When does a star of 2 + 2 relativistic bosons with masses 1 and 2 collapse?

In the 3D continuum, H = Σ √(pᵢ² + mᵢ²) − GΣ mᵢmⱼ/rᵢⱼ, with ħ = c = 1. The bosons are 2 of mass 1 (A) and 2 of mass 2 (B). Bound G*, the coupling beyond which H has no lower bound.

Final and intermediate bounds are rounded outwards (lower ones down, upper ones up), with each t rounded up. Gaps come from the printed bounds.

1. Sharing out the pairs. By Kato's inequality, √(p² + m²) ≥ |p| ≥ 2/(πr) about any point. Split each pair's attraction between its two ends, and call a particle's total its load. Then H ≥ 0 if G times every load is at most 2/π. In units of G, the strengths total 1 for AA, 4 for BB and 8 for AB.
Split evenly, each A carries (1 + 0.5·8)/2 = 2.5 and B carries (4 + 0.5·8)/2 = 4. So G* ≥ 2/(π·4) ≥ 0.1591.
If A takes 0.69 of AB, each A carries (1 + 0.69·8)/2 = 3.26 and B carries (4 + 0.31·8)/2 = 3.24. So G* ≥ 2/(π·3.26) ≥ 0.1952.

2. A collapsing state. √(p² + m²) ≤ |p| + m, and e^(−ar) has ⟨|p|⟩ = 8a/(3π). Clouds from e^(−ar) and e^(−br) have ⟨1/r₁₂⟩ = ab(a² + 3ab + b²)/(a + b)³, which is 5a/8 at a = b. Put A in e^(−3λr) and B in e^(−4λr). The kinetic energy is at most the rest mass plus 112λ/(3π). The attraction is Gλ times 5·3/8 + 4·5·4/8 + 8·3·4·(3² + 3·3·4 + 4²)/7³ ≥ 28.947. If that wins, ⟨H⟩ → −∞ as λ grows, so G* ≤ 112/(3π·28.947) ≤ 0.4106.

Result: 0.1952 ≤ G* ≤ 0.4106. Relative to the upper bound, 0.4106, the gaps are 61.3% (even split) and 52.5% (tuned split).

Below collapse, use √(p² + m²) ≥ t|p| + m√(1 − t²) with t ≥ πG·load/2, so that t|p| cancels each load. From above, ⟨√(p² + m²)⟩ ≤ √(⟨p²⟩ + m²). At G = 0.1, t = 0.513, 0.509 puts the lowest energy above 2·√(1 − 0.513²) + 4·√(1 − 0.509²) ≥ 5.159. Step 2's state at λ = 0.087 puts it below 2·√(0.261² + 1²) + 2·√(0.348² + 2²) − 0.1·0.087·28.947 ≤ 5.876, against the rest mass 6.

Second case. The bosons are 2 of mass 1 (A) and 2 of mass 4 (B).

1. Sharing out the pairs. In units of G, the strengths total 1 for AA, 16 for BB and 16 for AB.
Split evenly, each A carries (1 + 0.5·16)/2 = 4.5 and B carries (16 + 0.5·16)/2 = 12. So G* ≥ 2/(π·12) ≥ 0.0530.
If A takes 0.97 of AB, each A carries (1 + 0.97·16)/2 = 8.26 and B carries (16 + 0.03·16)/2 = 8.24. So G* ≥ 2/(π·8.26) ≥ 0.0770.

2. A collapsing state. Put A in e^(−2λr) and B in e^(−5λr). The kinetic energy is at most the rest mass plus 112λ/(3π). The attraction is Gλ times 5·2/8 + 16·5·5/8 + 16·2·5·(2² + 3·2·5 + 5²)/7³ ≥ 78.771. If that wins, ⟨H⟩ → −∞ as λ grows, so G* ≤ 112/(3π·78.771) ≤ 0.1509.

Result: 0.0770 ≤ G* ≤ 0.1509. Relative to the upper bound, 0.1509, the gaps are 64.9% (even split) and 49.0% (tuned split).

At G = 0.05, t = 0.649, 0.648 puts the lowest energy above 2·√(1 − 0.649²) + 8·√(1 − 0.648²) ≥ 7.614. Step 2's state at λ = 0.2 puts it below 2·√(0.4² + 1²) + 2·√(1² + 4²) − 0.05·0.2·78.771 ≤ 9.613, against the rest mass 10.

Third case. The bosons are 2 of mass 1 (A) and 2 of mass 6 (B).

1. Sharing out the pairs. In units of G, the strengths total 1 for AA, 36 for BB and 24 for AB.
Split evenly, each A carries (1 + 0.5·24)/2 = 6.5 and B carries (36 + 0.5·24)/2 = 24. So G* ≥ 2/(π·24) ≥ 0.02652.
If A takes all of AB, each A carries (1 + 24)/2 = 12.5 and B carries (36)/2 = 18. So G* ≥ 2/(π·18) ≥ 0.03536.

2. A collapsing state. Put A in e^(−λr) and B in e^(−6λr). The kinetic energy is at most the rest mass plus 112λ/(3π). The attraction is Gλ times 5·1/8 + 36·5·6/8 + 24·6·(1² + 3·6 + 6²)/7³ ≥ 158.71. If that wins, ⟨H⟩ → −∞ as λ grows, so G* ≤ 112/(3π·158.71) ≤ 0.07488.

Result: 0.03536 ≤ G* ≤ 0.07488. Relative to the upper bound, 0.07488, the gaps are 64.6% (even split) and 52.8% (tuned split).

At G = 0.02, t = 0.393, 0.566 puts the lowest energy above 2·√(1 − 0.393²) + 12·√(1 − 0.566²) ≥ 11.731. Step 2's state at λ = 0.23 puts it below 2·√(0.23² + 1²) + 2·√(1.38² + 6²) − 0.02·0.23·158.71 ≤ 13.636, against the rest mass 14.